Bounds on the charge gap of a C₁₁H₁₁ non-Kekulé triradical with one hexagon in the Pariser–Parr–Pople model

The molecule is C₁₁H₁₁, with the SMILES [CH2]C(=C)c1cc([CH2])cc([CH2])c1. Its 11 carbons, numbered in that order, have one π orbital each, and the 11 bonds are 1–2–3, 4–5–6–7, 8–9–10, 2–4, 4–11, 6–8 and 9–11. The Hamiltonian is H = −t Σ hᵢⱼ + U Σ nᵢ↑nᵢ↓ + Σ Vᵢⱼ(nᵢ − 1)(nⱼ − 1), where hᵢⱼ = Σσ (c†ᵢσ cⱼσ + h.c.) hops along a bond. Here t = 2.4 eV and U = 11.26 eV. The geometry is idealized as flat, with bonds of 1.4 Å, regular rings, radial bonds from the rings and 120° angles in the chains; 1–2–4–5 is trans. The last sum has each pair of atoms once. At r Å apart, Vᵢⱼ is Ohno's form U/√(1 + (Ur/14.4)²) rounded to 0.01 eV, which at the shortest distances gives 7.59 eV at 1.40 Å, 5.25 eV at 2.425 Å and 4.68 eV at 2.80 Å.

E(N) is the lowest energy of this finite lattice model with N π electrons and any spin. We bound Δ = E(12) + E(10) − 2E(11), the model's ionization energy less its electron affinity.

Bounds are rounded outwards (lower ones down, upper ones up). Differences and percentages come from the printed numbers.

The Hückel levels are ±5.4918, ±4.1569, ±3.3941, ±2.0977 and 0 (three times) eV, so 11 free electrons leave an open shell, with three in the three orbitals at 0 eV. The interaction alone is least for occupations such as 11111111110, 11111111111 and 21111111111, with 10, 11 and 12 electrons. The graph is bipartite, so particle–hole symmetry gives E(12) = E(10) + 11.26 eV.

energy | N = 10 | N = 11 | N = 12 | second difference
free electrons | −30.2810 | −30.2810 | −30.2810 | 0.0000
least interaction energy | 0 | 0 | 11.26 | 11.26
best determinant found (upper bounds) | −22.656 | −20.863 | −11.396 | 7.674
Lanczos vector (upper bounds) | −23.921 | −21.859 | −12.661 | 7.136

The Lanczos vectors have spins 1, 1/2 and 1. To prove Δ > 0, lower bounds on E(10) and E(12) must add up to more than 2×(−21.859) = −43.718 eV. For each N we minimize ⟨H⟩ over moments for which ⟨A†B⟩ is a positive semidefinite matrix and ⟨A†(Σnᵢ − N)⟩ = 0, averaging over the symmetry (1↔3, 5↔11, 6↔9, 7↔10), and verify the dual solution in interval arithmetic. For N = 11 every multiplet has a member with total Sᶻ = ½, so that is fixed too. Rung 0 draws A and B from 1, cᵢσ, nᵢ, nᵢ↑nᵢ↓, cᵢ↑cᵢ↓ and the spins Sᵢ, and each later rung adds a family, all together with adjoints, spin-rotated images and i ↔ j.

rung | added | most moments | seconds | E(10) ≥ | E(11) ≥ | E(12) ≥ | Δ ≥ | Δ ≤
0 | – | 258 | 0.6 | −31.823 | −30.282 | −20.563 | −8.668 | 23.982
1 | nᵢ↓cᵢ↑ on the 11 atoms | 347 | 0.7 | −29.287 | −26.375 | −18.027 | −3.596 | 16.168
2 | c†ᵢσ cⱼσ′ and cᵢσ cⱼσ′ on the 11 bonds | 822 | 3.4 | −26.401 | −23.549 | −15.141 | 2.176 | 10.516
3 | Sᶻᵢcⱼ↑ + S⁻ᵢcⱼ↓ on the 11 bonds | 1107 | 5.6 | −25.683 | −22.810 | −14.423 | 3.612 | 9.038
4 | nᵢcⱼ↑ on the 11 bonds | 1558 | 17 | −25.415 | −22.579 | −14.155 | 4.148 | 8.576
5 | c†ⱼ↓cᵢ↑cᵢ↓ on the 11 bonds | 2169 | 33 | −25.251 | −22.513 | −13.991 | 4.476 | 8.444

Rung 2 is the first to prove Δ > 0. By the last, 11 electrons are favoured over both 10 and 12 for every chemical potential between −21.859 + 25.251 = 3.392 and −13.991 + 21.859 = 7.868 eV. The last brackets on the three energies are 1.330, 0.654 and 1.330 eV wide, which makes that on Δ 3.968 eV wide, or 56% of the trial states' |Δ|.

Rung 5 gives these bounds when it is told less about the sector.

rung 5 with | E(10) ≥ | E(11) ≥ | E(12) ≥ | Δ ≥ | Δ ≤
no condition on Sᶻ | −25.251 | −22.540 | −13.991 | 4.476 | 8.498
only ⟨Σnᵢ⟩ = N | −25.251 | −22.540 | −13.991 | 4.476 | 8.498

These are some of the last rung's uncertified moments, with the symmetry-averaged trial states' in brackets.

moment | N = 10 | N = 11 | N = 12
⟨n₁⟩ | 0.833 (0.947) | 1.000 (1.000) | 1.167 (1.053)
⟨n₂⟩ | 1.007 (1.052) | 1.000 (1.000) | 0.993 (0.948)
⟨n₄⟩ | 0.985 (0.978) | 1.000 (1.000) | 1.016 (1.022)
⟨n₅⟩ | 0.899 (0.774) | 1.000 (1.000) | 1.101 (1.226)
⟨n₆⟩ | 0.986 (1.022) | 1.000 (1.000) | 1.014 (0.979)
⟨n₇⟩ | 0.839 (0.759) | 1.000 (1.000) | 1.161 (1.241)
⟨n₈⟩ | 0.894 (0.967) | 1.000 (1.000) | 1.106 (1.033)
Σ⟨nᵢ↑nᵢ↓⟩ | 1.389 (1.532) | 1.684 (1.752) | 2.389 (2.533)

For the plain Hubbard model on the same graph, in units of t, rung 5 gives:

model | E(10) | E(11) | E(12) | Δ ≥ | trial Δ | Δ ≤
Hubbard, U = 1t | [−10.847, −10.711] | [−10.505, −10.414] | [−9.847, −9.711] | 0.134 | 0.406 | 0.588
Hubbard, U = 2t | [−9.475, −9.181] | [−8.763, −8.587] | [−7.475, −7.181] | 0.224 | 0.812 | 1.164
Hubbard, U = 4t | [−7.599, −7.072] | [−6.266, −5.957] | [−3.599, −3.072] | 0.716 | 1.770 | 2.388